Keeping one direction of a positive remainder for a quadratic-plus-quartic potential in three dimensions

(a) A particle in three dimensions has H = −∇² + V with V = 9r⁴ + 4r² (ħ²/2m = 1). E₀ is its lowest energy with angular momentum ℓ = 2. Compare V with a solvable potential, then improve that bound by the Cauchy–Schwarz inequality.
(b) As in (a), with ℓ = 3.

Bounds are rounded outwards (lower ones down, upper ones up). Percentages come from the rounded numbers as printed.

(a) Writing ψ = r²Yf(r), with Y a spherical harmonic, makes f a radial function in 7 dimensions, with ∇²f = f″ + 6f′/r and weight r⁶.

With the harmonic potential V₀ = 25r², H₀ has levels eₙ = 5(4n + 7). It has φ = e^(−5r²/2) at energy e₀ = 35 and a gap Δ = 20 above it. The remainder P = V − V₀ + 49/4 is nonnegative,
  V − V₀ + 49/4 = 9r⁴ − 21r² + 49/4 = 9(r² − 7/6)² ≥ 0
and dropping it gives E₀ ≥ 35 − 49/4 = 91/4.

Keep instead P ≥ |Pφ⟩⟨Pφ|/⟨P⟩ and H₀ ≥ e₀ + Δ(1 − |φ⟩⟨φ|). Their sum exceeds e₀ by at least the lower eigenvalue δ of a 2 × 2 matrix on the span of φ and Pφ, with trace Δ + ⟨P²⟩/⟨P⟩ and determinant Δ⟨P⟩. Averaging over the normalized φ², ⟨rⁿ⁺²⟩/⟨rⁿ⟩ = (n + 7)/10, so ⟨r²⟩ = 7/10, ⟨r⁴⟩ = 63/100, ⟨r⁶⟩ = 693/1000 and ⟨r⁸⟩ = 9009/10000. Then
  ⟨P⟩ = ⟨9r⁴ − 21r² + 49/4⟩ = 567/100 − 147/10 + 49/4 = 161/50
  ⟨P²⟩ = ⟨81r⁸ − 378r⁶ + 1323r⁴/2 − 1029r²/2 + 2401/16⟩ = 729729/10000 − 130977/500 + 83349/200 − 7203/20 + 2401/16 = 44191/2500
  trace = 20 + (44191/2500)/(161/50) = 29313/1150 and determinant = 322/5
so E₀ ≥ 91/4 + δ = 91/4 + 29313/2300 − √((29313/2300)² − 322/5) > 25.593. From above, φ itself gives E₀ ≤ 91/4 + 161/50 = 2597/100 = 25.97.

Take f = (1 + 2r²)φ with φ = e^(−3r²), so that f′/φ = −12r³ − 2r. Averaging over the normalized φ², ⟨rⁿ⁺²⟩/⟨rⁿ⟩ = (n + 7)/12, so ⟨r²⟩ = 7/12, ⟨r⁴⟩ = 7/16, ⟨r⁶⟩ = 77/192 and ⟨r⁸⟩ = 1001/2304. Then
  norm = ⟨4r⁴ + 4r² + 1⟩ = 7/4 + 7/3 + 1 = 61/12
  kinetic = ⟨144r⁶ + 48r⁴ + 4r²⟩ = 231/4 + 21 + 7/3 = 973/12
  potential = ⟨36r⁸ + 52r⁶ + 25r⁴ + 4r²⟩ = 1001/64 + 1001/48 + 175/16 + 7/3 = 3185/64
and E₀ ≤ (973/12 + 3185/64)/(61/12) = 25123/976 < 25.741.

So 25.593 ≤ E₀ ≤ 25.741, a gap of 0.58% of the height above the bottom of the well. Numerically (uncertified) E₀ ≈ 25.7220. On the same scale the lower bounds 22.750 and 25.593 miss it by 12% and 0.50%, and the upper bounds 25.970 and 25.741 by 0.96% and 0.074%. The projection recovers 96% of what dropping P lost.

(b) Writing ψ = r³Yf(r), with Y a spherical harmonic, makes f a radial function in 9 dimensions, with ∇²f = f″ + 8f′/r and weight r⁸.

With the harmonic potential V₀ = 25r², H₀ has levels eₙ = 5(4n + 9). It has φ = e^(−5r²/2) at energy e₀ = 45 and a gap Δ = 20 above it. The remainder P = V − V₀ + 49/4 is nonnegative,
  V − V₀ + 49/4 = 9r⁴ − 21r² + 49/4 = 9(r² − 7/6)² ≥ 0
and dropping it gives E₀ ≥ 45 − 49/4 = 131/4.

Averaging over the normalized φ², ⟨rⁿ⁺²⟩/⟨rⁿ⟩ = (n + 9)/10, so ⟨r²⟩ = 9/10, ⟨r⁴⟩ = 99/100, ⟨r⁶⟩ = 1287/1000 and ⟨r⁸⟩ = 3861/2000. Then
  ⟨P⟩ = ⟨9r⁴ − 21r² + 49/4⟩ = 891/100 − 189/10 + 49/4 = 113/50
  ⟨P²⟩ = ⟨81r⁸ − 378r⁶ + 1323r⁴/2 − 1029r²/2 + 2401/16⟩ = 312741/2000 − 243243/500 + 130977/200 − 9261/20 + 2401/16 = 5891/500
  trace = 20 + (5891/500)/(113/50) = 28491/1130 and determinant = 226/5
so E₀ ≥ 131/4 + δ = 131/4 + 28491/2260 − √((28491/2260)² − 226/5) > 34.692. From above, φ itself gives E₀ ≤ 131/4 + 113/50 = 3501/100 = 35.01.

Take f = (1 + 4r²/3)φ with φ = e^(−3r²), so that f′/φ = −8r³ − 10r/3. Averaging over the normalized φ², ⟨rⁿ⁺²⟩/⟨rⁿ⟩ = (n + 9)/12, so ⟨r²⟩ = 3/4, ⟨r⁴⟩ = 11/16, ⟨r⁶⟩ = 143/192 and ⟨r⁸⟩ = 715/768. Then
  norm = ⟨16r⁴/9 + 8r²/3 + 1⟩ = 11/9 + 2 + 1 = 38/9
  kinetic = ⟨64r⁶ + 160r⁴/3 + 100r²/9⟩ = 143/3 + 110/3 + 25/3 = 278/3
  potential = ⟨16r⁸ + 280r⁶/9 + 59r⁴/3 + 4r²⟩ = 715/48 + 5005/216 + 649/48 + 3 = 11791/216
and E₀ ≤ (278/3 + 11791/216)/(38/9) = 31807/912 < 34.877.

So 34.692 ≤ E₀ ≤ 34.877, a gap of 0.53% of the height above the bottom of the well. Numerically (uncertified) E₀ ≈ 34.8603. On the same scale the lower bounds 32.750 and 34.692 miss it by 6.1% and 0.48%, and the upper bounds 35.010 and 34.877 by 0.43% and 0.048%. The projection recovers 92% of what dropping P lost.